Rydberg blockade on a 6×4 array, at detuning Δ = 0

24 atoms sit on a square grid of spacing 1:
  1  2  3  4
  5  6  7  8
  9 10 11 12
 13 14 15 16
 17 18 19 20
 21 22 23 24
A radius of 2.1 blockades 96 pairs. No such pair may be doubly excited. In units of half the Rabi frequency, H = −Σ σˣᵢ − Δk on the allowed configurations, where k counts excited atoms and Δ = 0. Bound the lowest energy E₀.

Bounds, including those on Hψ/ψ, ⟨k⟩ and the cliques' levels, are rounded outwards (lower ones down, upper ones up). Widths come from the printed bounds.

Keeping the blockade only inside the cliques {1,2,5,6}, {3,4,8}, {7,10,11,12,15}, {9,13,14,17}, {16,19,20,24}, {18,21,22,23} enlarges the space, which can only lower the energy. Each clique is then a superatom whose drive grows as √size, with lowest level −√5 > −2.237, −√4 = −2 and −√3 > −1.733, so E₀ ≥ −2.237 − 4×2 − 1.733 = −11.97.

Off-diagonal elements are ≤ 0, so E₀ ≥ min Hψ/ψ for any ψ > 0 (Barta). The N(k) configurations with k excitations leave at most F(k) atoms free to be excited. Take ψ = 0.5ᵏ. Then Hψ/ψ (last column) is lowest for an excited set that leaves the most free:
k | N | such a set | its free atoms | F | −k/0.5 − 0.5F ≥
0 | 1 | {} | {1…24} | 24 | −12
1 | 24 | {1} | {4,7,8,10…24} | 18 | −11
2 | 180 | {1,4} | {10,11,13…24} | 14 | −11
3 | 500 | {1,4,10} | {16,17,19…24} | 8 | −10
4 | 478 | {1,4,10,16} | {17,21,22,23} | 4 | −10
5 | 116 | {1,4,10,16,17} | {23} | 1 | −10.5
6 | 4 | {1,4,10,16,17,23} | {} | 0 | −12
So this ψ gives E₀ ≥ −12.00. From above, ψ = 0.4ᵏ weights the rows by N×0.16ᵏ, mostly k = 0 (8.5%), k = 1 (32.5%), k = 2 (39.0%), k = 3 (17.3%) and k = 4 (2.6%). The unrounded weights give ⟨k⟩ ≥ 1.735, so E₀ ≤ −(2/0.4)⟨k⟩ ≤ −8.67.

Now let ψ be any function of k. Barta gives E₀ ≥ −10.55 if every ratio r(k) = ψ(k+1)/ψ(k) has F(k)r(k) ≤ 10.55 − k/r(k−1). Rounding each down:
  r(0) = 10.55/24 → 0.439
  r(1) = (10.55 − 1/0.439)/18 → 0.459
  r(2) = (10.55 − 2/0.459)/14 → 0.442
  r(3) = (10.55 − 3/0.442)/8 → 0.47
  r(4) = (10.55 − 4/0.47)/4 → 0.509
  r(5) = (10.55 − 5/0.509)/1 → 0.726
and finally 10.55 − 6/0.726 ≈ 2.3 ≥ 0. This is a tridiagonal eigenproblem with squared off-diagonals (k+1)F(k) = 24, 36, 42, 32, 20, 6. Rayleigh's upper bound replaces F(k) by its mean (k+1)N(k+1)/N(k), giving 24, 2²×180/24 ≈ 30.0, 3²×500/180 ≈ 25.0, 4²×478/500 ≈ 15.3, 5²×116/478 ≈ 6.07, 6²×4/116 ≈ 1.24.

Or each excited atom brings its own factor:
atoms | neighbours | factor | true occupation ≈
1, 4, 21, 24 | 1: {2,3,5,6,9} | 0.66 | 0.16
2, 3, 22, 23 | 2: {1,3…7,10} | 0.48 | 0.07
5, 8, 17, 20 | 5: {1,2,6,7,9,10,13} | 0.48 | 0.09
9, 12, 13, 16 | 9: {1,5,6,10,11,13,14,17} | 0.52 | 0.07
6, 7, 18, 19 | 6: {1,2,3,5,7…11,14} | 0.27 | 0.04
10, 11, 14, 15 | 10: {2,5,6,7,9,11…15,18} | 0.45 | 0.05
Of the 1303 configurations, none is worse than the first of these three:
  none excited, all free: −4×0.66 − 8×0.48 − 4×0.27 − 4×0.52 − 4×0.45 ≥ −11.440
  {1,4,11,13,20,22} excited, none free: −2/0.66 − 1/0.45 − 1/0.52 − 2/0.48 ≥ −11.343
  {2,8,9,19,21} excited, none free: −2/0.48 − 1/0.52 − 1/0.27 − 1/0.66 ≥ −11.309
So E₀ ≥ −11.440, against −12.00 with one factor.

Barta's and Rayleigh's bounds, each optimized separately, with parameters counted after symmetry and widths relative to the 8.8752 that driving provably gains:
  ψ(k), from the two tridiagonal eigenvalues (6 parameters): [−10.5407, −8.7119], 21%
  a factor per excited atom (6 parameters): [−11.3853, −8.8175], 29%
  × a function of k (11 parameters): [−9.9915, −8.8371], 13%
  × a factor per free atom (17 parameters): [−9.0941, −8.8721], 2.5%
  × pair factors at distance 2 in the blockade graph (48 parameters, 0.1 s): [−8.9664, −8.8733], 1.0%
  eigenvector (all 1303 configurations): [−8.8753, −8.8752]

Elsewhere ψ(k) gives [−4.72, −4.33] at Δ = −4, [−16.68, −13.75] at Δ = 2 and [−120.31, −120.06] at Δ = 20. For large Δ the ends approach −6Δ − 6/Δ and −6Δ − 1.24/Δ.